Ising model on the pyrochlore lattice, with J₁, J₂, J₃′, J₄, J₅ and h

The infinite pyrochlore lattice has sites (0,0,0), (1,1,0), (1,0,1), (0,1,1), repeated with periods (2,2,0), (2,0,2) and (0,2,2), with metric R² = x² + y² + z². Each site has a spin σ = ±1, and H = Σ J σᵢσⱼ − Σ h σᵢ, counting each pair once, with couplings labelled by symmetry class.

class | R² | example | pairs per site
1 | 2 | (0,0,0) to (1,1,0) | 3
2 | 6 | (0,0,0) to (2,−1,1) | 6
3′ | 8 | (0,0,0) to (2,2,0), a site at its midpoint | 3
4 | 10 | (0,0,0) to (−3,1,0) | 6
5 | 14 | (0,0,0) to (3,2,1) | 12

Bound the ground-state energy per site, E₀, for (J₁, J₂, J₃′, J₄, J₅, h) = (−5, 1, −2, 1, 1, 17), (12, −4, −3, 1, −1, 5), (6, 2, 2, 1, 1, 5) and (3, 1, 1, 1, −1, 21).

With spatial averages M = ⟨σ⟩ and C = ⟨σᵢσⱼ⟩, the energy per site is E = 3J₁C₁ + 6J₂C₂ + 3J₃′C₃′ + 6J₄C₄ + 12J₅C₅ − hM. An inequality that holds in every state of a small cluster can be averaged over all the cluster's symmetry images. That makes it a linear constraint on these moments in any configuration, periodic or not. Below, a, b, c, … are the values on a cluster's sites, in order, and brackets give the classes of their pairs. Each step adds a constraint that the last optimum violates, and minimizes E again. The steps were picked from a wider search, with the final certificate known.

For (−5, 1, −2, 1, 1, 17), E = −17M − 15C₁ + 6C₂ − 6C₃′ + 6C₄ + 12C₅. Term by term, E ≥ −62 at the moments (M, C₁, C₂, C₃′, C₄, C₅) = (1, 1, −1, 1, −1, −1).
On the pair a (0,0,0), b (3,2,1) [in class 5], L₁ = ⟨(1−a)(1−b)⟩ = 1 − 2M + C₅ ≥ 0. It was −2 at the last optimum; now linear programming gives E ≥ −45 at (0, 1, −1, 1, −1, −1).
On the triangle a (−1,−1,0), b (0,0,0), c (1,0,1) [ab, bc in class 1; ac in 2], ⟨(a−b+c)²⟩ = 3 − 4C₁ + 2C₂ ≥ 1, as the sum is odd, so L₂ = 1 − 2C₁ + C₂ ≥ 0. It was −2; now E ≥ −33 at (0, 1, 1, 1, −1, −1).
On (−2,−2,0), (0,0,0), (1,0,1) [bc in 1; ab in 3′; ac in 5], (a−b+c)² ≥ 1 gives L₃ = 1 − C₁ − C₃′ + C₅ ≥ 0. It was −2; now E ≥ −53/2 at (1/2, 0, −1, 1, −1, 0).
On (0,0,0), (−3,1,0) [in class 4], L₄ = ⟨(1−a)(1−b)⟩ = 1 − 2M + C₄ ≥ 0. It was −1; now E ≥ −24 at (0, 0, −1, 0, −1, −1).
On (0,0,0), (−1,3,0), (−3,0,1) [ab, ac in 4; bc in 5], (a+b+c)² ≥ 1 gives L₅ = 1 + 2C₄ + C₅ ≥ 0. It was −2; now E ≥ −65/3 at (1/3, 0, −1, 2/3, −1/3, −1/3).
On (2,2,0), (1,0,1), (3,1,2) [all pairs in class 2], (a+b+c)² ≥ 1 gives L₆ = 1 + 3C₂ ≥ 0. It was −2; now E ≥ −62/3 at (1/3, 1/3, −1/3, 1/3, −1/3, −1/3).
On the tetrahedron a (3,1,−2), b (0,3,−1), c (0,0,0), d (3,2,1) [ad, bc in 4; ab, ac, bd, cd in 5], ⟨(a+b+c+d−1)²⟩ = 5 − 8M + 4C₄ + 8C₅ ≥ 1, so L₇ = 1 − 2M + C₄ + 2C₅ ≥ 0. It was −2/3; now E ≥ −39/2 at (1/2, 1/3, −1/3, 2/3, 0, 0).
On the tetrahedron a (−1,0,−1), b (0,0,0), c (2,2,0), d (0,1,1) [ab, bd in 1; ad, cd in 2; bc in 3′; ac in 5], ⟨(a−b+c+d−1)²⟩ = 5 − 4M − 4C₁ + 4C₂ − 2C₃′ + 2C₅ ≥ 1, so L₈ = 2 − 2M − 2C₁ + 2C₂ − C₃′ + C₅ ≥ 0. It was −1; now E ≥ −37/2 at (1/2, 2/3, 1/3, 1/3, 0, 0).
On the tetrahedron a (−1,−1,0), b (0,0,0), c (−1,2,1), d (2,0,2) [ab in 1; bc in 2; bd in 3′; ac in 4; ad, cd in 5], ⟨(a−b+c+d−1)²⟩ = 5 − 4M − 2C₁ − 2C₂ − 2C₃′ + 2C₄ + 4C₅ ≥ 1, so L₉ = 2 − 2M − C₁ − C₂ − C₃′ + C₄ + 2C₅ ≥ 0. It was −1/3; now E ≥ −71/4 at (1/4, 1/2, 0, 1/2, −1/2, 0).
The certificate is E + 71/4 = (13/4)L₂ + (5/4)L₃ + (15/8)L₄ + (15/8)L₇ + (5/2)L₈ + (9/4)L₉, in which no term is negative. From above, a search of periodic cells suggests σ = −1 only where x + y − z ≡ 0 mod 8 (8-site cell). Per cell 6 of 24, 24 of 48, 6 of 24, 36 of 48 and 48 of 96 pairs are antiparallel, which matches the optimum, so E₀ = −71/4.
Relative to the ordering energy (a uniformly random configuration’s energy minus this one’s), 71/4, the gap went 249%, 154%, 86%, 49%, 35%, 22%, 16%, 9.9%, 4.2%, 0, and dropping one constraint reopens it to 14% (L₂), 13% (L₄), 5.2% (L₇), 9.9% (L₈) or 4.2% (L₉). Dropping just L₃ costs nothing. As C₅ = −(1/2)L₄ + (1/2)L₇, any configuration within ε of E₀ has −(4/15)ε ≤ C₅ ≤ (4/15)ε.

For (12, −4, −3, 1, −1, 5), E = −5M + 36C₁ − 24C₂ − 9C₃′ + 6C₄ − 12C₅. With L₁ to L₉, E ≥ −87 at (0, −1, 1, 1, −1, 1).
On (0,0,0), (1,1,0), (2,−1,1) [ab in 1; ac, bc in 2], (a+b−c)² ≥ 1 gives L₁₀ = 1 + C₁ − 2C₂ ≥ 0. It was −2; now E ≥ −63 at (0, −1, 0, 1, −1, 1).
On (0,0,0), (1,1,0), (1,0,1) [all pairs in class 1], (a+b+c)² ≥ 1 gives L₁₁ = 1 + 3C₁ ≥ 0. It was −2; now E ≥ −47 at (0, −1/3, 1/3, 1, −1, 1).
On (3,0,−1), (0,0,0), (2,3,1) [ab in 4; ac, bc in 5], (a+b−c)² ≥ 1 gives L₁₂ = 1 + C₄ − 2C₅ ≥ 0. It was −2; now E ≥ −40 at (1, −1/3, 1/3, 1, 1, 1).
On (0,0,0), (1,1,0) [in class 1], L₁₃ = ⟨(1−a)(1−b)⟩ = 1 − 2M + C₁ ≥ 0. It was −4/3; now E ≥ −110/3 at (1/3, −1/3, 1/3, 1, −1/3, 1/3).
On (0,0,0), (2,2,0), (1,0,1) [ac in 1; bc in 2; ab in 3′], (a−b+c)² ≥ 1 gives L₁₄ = 1 + C₁ − C₂ − C₃′ ≥ 0. It was −2/3; now E ≥ −92/3 at (1/3, −1/3, 1/3, 1/3, −1/3, 1/3).
On the regular tetrahedron a (0,0,0), b (1,1,0), c (1,0,1), d (0,1,1) [all pairs in class 1], ⟨(a+b+c+d−1)²⟩ = 5 − 8M + 12C₁ ≥ 1, so L₁₅ = 1 − 2M + 3C₁ ≥ 0. It was −2/3; now E ≥ −29 at (0, −1/3, 1/3, 1/3, −3/5, 1/5).
On (2,1,−1), (3,−1,0), (0,0,0) [ab, ac in 2; bc in 4], (b+c−a)² ≥ 1 gives L₁₆ = 1 − 2C₂ + C₄ ≥ 0. It was −4/15, but (0, −1/3, 1/3, 1/3, −1/3, 1/3) still reaches −29.
On a (2,1,−1), b (0,0,0), c (2,2,0), d (1,0,1), e (0,1,1) [ac, bd, be, de in 1; ab, ad, cd, ce in 2; ae, bc in 3′], ⟨(b+d+e−a−c)²⟩ = 5 + 8C₁ − 8C₂ − 4C₃′ ≥ 1, so L₁₇ = 1 + 2C₁ − 2C₂ − C₃′ ≥ 0. It was −2/3; now E ≥ −23 at (0, −1/3, 1/3, −1/3, −1/3, 1/3).
The certificate is E + 23 = 3L₁₀ + (5/2)L₁₁ + 6L₁₂ + (5/2)L₁₅ + 9L₁₇. Take σ = −1 only where 2x + y ≡ 0, 1 mod 4 (8-site cell). Per cell 16 of 24, 16 of 48, 16 of 24, 32 of 48 and 32 of 96 pairs are antiparallel, which matches the optimum, so E₀ = −23.
Relative to the ordering energy, 23, the gap went 278%, 174%, 104%, 74%, 59%, 33%, 26%, 26%, 0, and dropping one constraint reopens it to 8.7% (L₁₀), 22% (L₁₁), 43% (L₁₂), 7.2% (L₁₅) or 26% (L₁₇). For general couplings the multipliers are 3J₃′ − 3J₂ − 6J₄ − 6J₅ on L₁₀, (2J₁ + 2J₂ + 2J₃′ + 4J₄ + 4J₅ − h)/2 on L₁₁, −6J₅ on L₁₂, h/2 on L₁₅, 6J₄ + 6J₅ on L₁₆ and −3J₃′ on L₁₇. Varying h alone, the proof holds for 0 ≤ h ≤ 10. Above 10 the structure is beaten by σ = −1 only at (0,0,0), (3,2,1), (1,3,2), (2,1,3), with periods (4,0,0), (0,4,0), (0,0,4) (16-site cell), with moments (1/2, 0, 1/2, 0, 0, 1/2).

For (6, 2, 2, 1, 1, 5), E = −5M + 18C₁ + 12C₂ + 6C₃′ + 6C₄ + 12C₅. With L₁ to L₁₇, E ≥ −51/2 at (−1/2, −1/3, −1/3, −1, 0, −1).
On (3,1,−2), (0,0,0), (2,3,1) [all pairs in class 5], (a+b+c)² ≥ 1 gives L₁₈ = 1 + 3C₅ ≥ 0. It was −2; now E ≥ −22 at (0, −1/3, −1/3, −1, −1/3, −1/3).
On a (1,2,−1), b (0,0,0), c (2,3,1), d (2,0,2), e (−1,1,2), add these lines, whose means follow the arrows:
  ab + ac + be → 3C₂
  bd → C₃′
  cd + de → 2C₄
  ad + ae + bc + ce → 4C₅
Over 2⁵ states the least sum is −2, so L₁₉ = 2 + 3C₂ + C₃′ + 2C₄ + 4C₅ ≥ 0. It was −2; now E ≥ −16 at (0, −1/3, −1/3, −1, −1/2, 1/4).
On a (0,0,0), b (−3,1,0), c (−1,3,0), d (−3,0,1), e (0,1,1), add:
  ae + bd → 2C₁
  ce → C₂
  bc → C₃′
  ab + ac + ad + be + de → 5C₄
  cd → C₅
Over 2⁵ states the least sum is −2, so L₂₀ = 2 + 2C₁ + C₂ + C₃′ + 5C₄ + C₅ ≥ 0. It was −9/4, but (0, −1/3, −1/3, −1, 0, 0) still reaches −16.
On a (0,−1,−1), b (−1,0,−1), c (0,0,0), d (1,1,0), e (2,2,0), f (1,0,1), g (0,1,1), add:
  ab + ac + bc + cd + cf + cg + de + df + dg + fg → 10C₁
  ad + af + bd + bg + ef + eg → 6C₂
  ag + bf + ce → 3C₃′
  ae + be → 2C₅
Over 2⁷ states the least sum is −3, so L₂₁ = 3 + 10C₁ + 6C₂ + 3C₃′ + 2C₅ ≥ 0. It was −16/3; now E ≥ −10 at (0, −1/3, −1/3, 1, −1/3, −1/3).
The certificate is E + 10 = (1/4)L₅ + (5/2)L₇ + (11/28)L₁₈ + (3/7)L₁₉ + (3/7)L₂₀ + (12/7)L₂₁. Take σ = −1 only where y ≡ 1 mod 2 (4-site cell). Per cell 8 of 12, 16 of 24, 0 of 12, 16 of 24 and 32 of 48 pairs are antiparallel, which matches the optimum, so E₀ = −10.
Relative to the ordering energy, 10, the gap went 155%, 120%, 60%, 60%, 0, and dropping one constraint reopens it to 12% (L₇), 3.0% (L₁₈), 6.4% (L₁₉), 4.0% (L₂₀) or 60% (L₂₁). Dropping just L₅ costs nothing. As M = (1/4)L₅ − (1/2)L₇ + (1/4)L₁₈, any configuration within ε of E₀ has −(1/5)ε ≤ M ≤ ε.

For (3, 1, 1, 1, −1, 21), E = −21M + 9C₁ + 6C₂ + 3C₃′ + 6C₄ − 12C₅. With L₁ to L₂₁, E ≥ −22 at (2/3, 1/3, −1/3, −1, 1/3, 2/3).
On a (3,0,−1), b (2,−2,0), c (3,−1,0), d (0,0,0), e (0,1,1), f (3,1,2), add:
  e + f − (a + b + c + d) → −2M
  ac + bc − de → C₁
  ab → C₂
  ad + cd + ef − af → 2C₄
  −(ae + be + bf + ce + df) → −5C₅
  bd − cf → 0, in a further class 3, with R² = 8
Over 2⁶ states the least sum is −3, so L₂₂ = 3 − 2M + C₁ + C₂ + 2C₄ − 5C₅ ≥ 0. It was −1; now E ≥ −98/5 at (2/3, 1/3, −1/3, −1, 1/3, 7/15).
On a (0,0,0), b (1,1,0), c (2,2,0), d (2,−1,1), e (1,0,1), f (0,1,1), add:
  −3(a + b + c + d + e + f) → −18M
  ab + ae + af + bc + be + bf + de + ef → 8C₁
  ad + bd + ce + cf → 4C₂
  ac + df → 2C₃′
  cd → C₄
Over 2⁶ states the least sum is −7, so L₂₃ = 7 − 18M + 8C₁ + 4C₂ + 2C₃′ + C₄ ≥ 0. It was −16/3; now E ≥ −15 at (1, 1, 1, −1, 1, 1).
On a (2,0,−2), b (3,0,−1), c (3,−1,0), d (0,0,0), e (2,2,0), f (0,1,1), g (3,2,1), add:
  2(f + g) − 2(a + b + c + d + e) → −6M
  ab + bc − (df + eg) → 0, in class 1
  ac + be − ef → C₂
  ae + de → 2C₃′
  bd + cd + ce + fg − cg → 3C₄
  −(af + ag + bf + cf + dg) → −5C₅
  ad − bg → 0, in class 3
Over 2⁷ states the least sum is −5, so L₂₄ = 5 − 6M + C₂ + 2C₃′ + 3C₄ − 5C₅ ≥ 0. It was −4; now E ≥ −675/47 at (25/94, −3/47, −33/188, −1, 1, 159/188).
On a (2,1,−1), b (1,2,−1), c (0,0,0), d (1,1,0), e (2,2,0), f (1,0,1), g (0,1,1), k (3,2,1), l (2,0,2), add:
  −3(k + l) − 6(a + d + g) − 7(b + c + e + f) → −52M
  3(be + cf) + 2(ab + ad + ae + bd + cd + cg + de + df + dg + ek + fg + fl) → 30C₁
  2(ac + af + bc + bg + ef + eg) + ak + dk + dl + gl − 2kl → 14C₂
  2(ag + bf + bk + ce + cl) → 10C₃′
  al + gk → 2C₄
Over 2⁹ states the least sum is −20, so L₂₅ = 10 − 26M + 15C₁ + 7C₂ + 5C₃′ + C₄ ≥ 0. It was −583/188; now E ≥ −2544/185 at (40/111, 17/111, −1/3, −7/111, −31/111, 57/185).
On a (2,0,−2), b (3,0,−1), c (3,−1,0), d (0,0,0), e (2,2,0), f (2,−1,1), g (0,1,1), k (3,2,1), add:
  3g + k − 2(d + f) − 3(a + b + c + e) → −12M
  2(ab + bc) + cf − (dg + ek) → 3C₁
  2(ac + be) + bf + df − 2eg → 4C₂
  2ae + de − fg → 2C₃′
  2ce + af + bd + cd + ef + gk − ck → 6C₄
  −ak − 2(ag + bg + cg) → −7C₅
  ad − bk → 0, in class 3
Over 2⁸ states the least sum is −8, so L₂₆ = 8 − 12M + 3C₁ + 4C₂ + 2C₃′ + 6C₄ − 7C₅ ≥ 0. It was −214/185; now E ≥ −14193/1033 at (1351/3099, 839/3099, −1/3, −421/3099, 887/3099, 545/1033).
On the sites of L₂₅, add:
  −3(k + l) − 4(a + b + c + d + e + f + g) → −34M
  2(be + cf) + ab + ad + ae + bd + cd + cg + de + df + dg + ek + fg + fl → 16C₁
  ac + af + ak + bc + bg + dk + dl + ef + eg + gl → 10C₂
  ag + bf + bk + ce + cl → 5C₃′
  al + gk → 2C₄
Over 2⁹ states the least sum is −13, so L₂₇ = 13 − 34M + 16C₁ + 10C₂ + 5C₃′ + 2C₄ ≥ 0. It was −2884/3099; now E ≥ −28473/2083 at (889/2083, 107/2083, 267/2083, −229/2083, −45/2083, 951/2083).
The certificate is E + 28473/2083 = (4023/2083)L₂₂ + (810/2083)L₂₃ + (1923/4166)L₂₄ + (759/4166)L₂₅ + (21/4166)L₂₆ + (315/4166)L₂₇. Take σ = −1 only at (0,0,0), (3,2,1), (1,3,2), (2,1,3), with periods (4,0,0), (0,4,0), (0,0,4) (16-site cell). Per cell 24 of 48, 24 of 96, 24 of 48, 48 of 96 and 48 of 192 pairs are antiparallel, and the moments are (1/2, 0, 1/2, 0, 0, 1/2), so −28473/2083 ≤ E₀ ≤ −27/2. The gap, (759/4166)·(1/2) + (21/4166)·(1/2) + (315/4166)·1 = 705/4166, comes from L₂₅ = 1/2, L₂₆ = 1/2 and L₂₇ = 1. The search did not close it.
Relative to the ordering energy, 27/2, the gap went 63%, 45%, 11%, 6.4%, 1.9%, 1.8%, 1.3%, and dropping one constraint widens it to 15% (L₂₂), 2.5% (L₂₃), 11% (L₂₄), 3.3% (L₂₅) or 1.8% (L₂₇). Dropping another loses only 0.012% (L₂₆) of that energy. The simpler choice of σ = −1 only where x + y − z ≡ 2 mod 8 (8-site cell) has moments (3/4, 1/2, 1/2, 1/2, 1/2, 1/2), so the certificate's nonzero terms are L₂₂ = 1, L₂₃ = 1, L₂₄ = 1, L₂₅ = 9/2, L₂₆ = 3 and L₂₇ = 4, and it lies (4023/2083)·1 + (810/2083)·1 + (1923/4166)·1 + (759/4166)·(9/2) + (21/4166)·3 + (315/4166)·4 = 32655/8332 above the lower bound.

The searches whose results were kept took 3 s.